The magnetization curve of the spin-(½, 1, 1, 1) Heisenberg chain of corner-sharing pentagons

Each cell n ∈ ℤ has spins aₙ, bₙ, cₙ and dₙ of lengths ½, 1, 1 and 1 (ħ = 1), and

H = H₀ − h Sᶻ_total, with H₀ = Σₙ [aₙ·bₙ + bₙ·dₙ + dₙ·aₙ₊₁ − aₙ·cₙ − cₙ·aₙ₊₁].

Bound M, the ground state's Sᶻ per cell, for h ≥ 0.

Bounds on energies, M and h are rounded outwards (lower ones down, upper ones up). Widths come from the printed bounds.

Let e(h) be the ground-state energy per cell. At h = 1.25, the translates of

K = 0.5 a₁·b₁ + 0.5 a₂·b₂ + b₁·d₁ + d₁·a₂ − a₁·c₁ − c₁·a₂ + 0.25 aᶻ₁ − 1.5 aᶻ₂ − bᶻ₁ − 0.25 bᶻ₂ − 1.25 cᶻ₁ − 1.25 dᶻ₁

add up to H. The lowest sectors of K begin at −4.805 for total Sᶻ = 0 (70 states), −5.165 for 1 (61), −5.220 for 2 (40) and −5.189 for 3 (19). So e(1.25) ≥ −5.220.

Below, L ≤ e comes in the same way from clusters of up to seven spins, with the best added operator that cancels between translates. These are separate certificates, which are not printed, and L(1.25) = −5.167 improves on the bound from K. A matrix-product state with ⟨H₀⟩ ≤ ε and magnetization m (both rounded safely) gives e ≤ U = ε − hm, rounded up. Reversing all spins shows that M ≥ 0 for h > 0. A ground state at h is a trial state at h′, so (h′ − h)M ≤ U(h) − L(h′), and the best h′ on each side gives the last column. A cluster certificate proves M = 3.5 for h > 2.851.

h | ε | m | U | L | proved M
0 | −3.3857 | 0.7231 | −3.3857 | −3.49 | within ±1.33
0.25 | −3.3628 | 1.2154 | −3.6666 | −3.738 | 0.70 to 1.49
0.5 | −3.2588 | 1.5 | −4.0088 | −4.049 | 1.08 to 1.55
0.75 | −3.2588 | 1.5 | −4.3838 | −4.408 | 1.33 to 1.57
1 | −3.2588 | 1.5 | −4.7588 | −4.781 | 1.41 to 1.64
1.25 | −3.2588 | 1.5 | −5.1338 | −5.167 | 1.45 to 1.84
1.5 | −2.7324 | 1.8814 | −5.5545 | −5.593 | 1.55 to 2.17
1.75 | −2.121 | 2.256 | −6.069 | −6.095 | 1.90 to 2.51
2 | −1.6829 | 2.5 | −6.6829 | −6.697 | 2.35 to 2.57
2.25 | −1.6829 | 2.5 | −7.3079 | −7.324 | 2.44 to 2.64
2.5 | −1.3254 | 2.644 | −7.9354 | −7.967 | 2.47 to 2.97
2.75 | −0.1698 | 3.0848 | −8.653 | −8.676 | 2.74 to 3.39
3 | 1 | 3.5 | −9.5 | −9.5 | 3.5

The trial energy −3.2588 − 1.5h exceeds L(0.5) by at most 0.0402 and L(1.25) by at most 0.0332, so 1.5 − 0.0402/(h − 0.5) ≤ M ≤ 1.5 + 0.0332/(1.25 − h) in between. For 0.6875 ≤ h ≤ 1.0625, this keeps M within 1.28 to 1.68, where 3/2 is 3/7 of saturation. The trial state at h = 0.5 has, averaged over n, ⟨aᶻₙ⟩ = 0.401, ⟨bᶻₙ⟩ = 0.053, ⟨cᶻₙ⟩ = 0.993, ⟨dᶻₙ⟩ = 0.053, ⟨aₙ·bₙ⟩ = −0.282, ⟨bₙ·dₙ⟩ = −1.861, ⟨dₙ·aₙ₊₁⟩ = −0.282, ⟨aₙ·cₙ⟩ = 0.418 and ⟨cₙ·aₙ₊₁⟩ = 0.418.

The trial states stay at m ≈ 5/2 (5/7 of saturation) from h = 2 to 2.25, but with U − L up to 0.0161 there, M is held only loosely. The trial state at h = 2 has, averaged over n, ⟨aᶻₙ⟩ = 0.438, ⟨bᶻₙ⟩ = 0.532, ⟨cᶻₙ⟩ = 0.998, ⟨dᶻₙ⟩ = 0.532, ⟨aₙ·bₙ⟩ = 0.030, ⟨bₙ·dₙ⟩ = −0.854, ⟨dₙ·aₙ₊₁⟩ = 0.030, ⟨aₙ·cₙ⟩ = 0.445 and ⟨cₙ·aₙ₊₁⟩ = 0.445.

At h = 1, the rows 0.5 and 1.25 give (−4.049 + 4.7588)/0.5 ≤ M ≤ (−4.7588 + 5.167)/0.25. That interval depends on the cluster (a run of sites in the order a₁, b₁, c₁, d₁, a₂, …) as follows. The row a₁…b₂ beats the −5.220 of K on the same cluster, because K has only simple weights and no other added operator.

best of up to three clusters of each length, by the sum of both L | L(0.5) | L(1.25) | M(1) | width, as a part of saturation | time
a₁…a₂ | −4.129 | −5.332 | 1.25 to 2.30 | 30% | 0.2 s
a₁…b₂ | −4.071 | −5.175 | 1.37 to 1.67 | 8.6% | 0.7 s
first table (up to 7 spins) | −4.049 | −5.167 | 1.41 to 1.64 | 6.6% | 4 s

The rounded table can't prove an exactly flat plateau, but it limits how wide one can be. A state of magnetization M has ⟨H₀⟩ ≥ L + hM for every row of the first table. To be a ground state it must lie at or below every trial energy, which is possible only between the fields listed here for chosen values of M.

M | ⟨H₀⟩ ≥ | lowest h | highest h
1/2 | −3.49 | 0 | (−3.3628 + 3.49)/(1.2154 − 0.5) ≤ 0.18
3/2 | −3.281 | (−3.281 + 3.3628)/(1.5 − 1.2154) ≥ 0.28 | (−2.7324 + 3.281)/(1.8814 − 1.5) ≤ 1.44
5/2 | −1.697 | (−1.697 + 2.121)/(2.5 − 2.256) ≥ 1.73 | (−1.3254 + 1.697)/(2.644 − 2.5) ≤ 2.59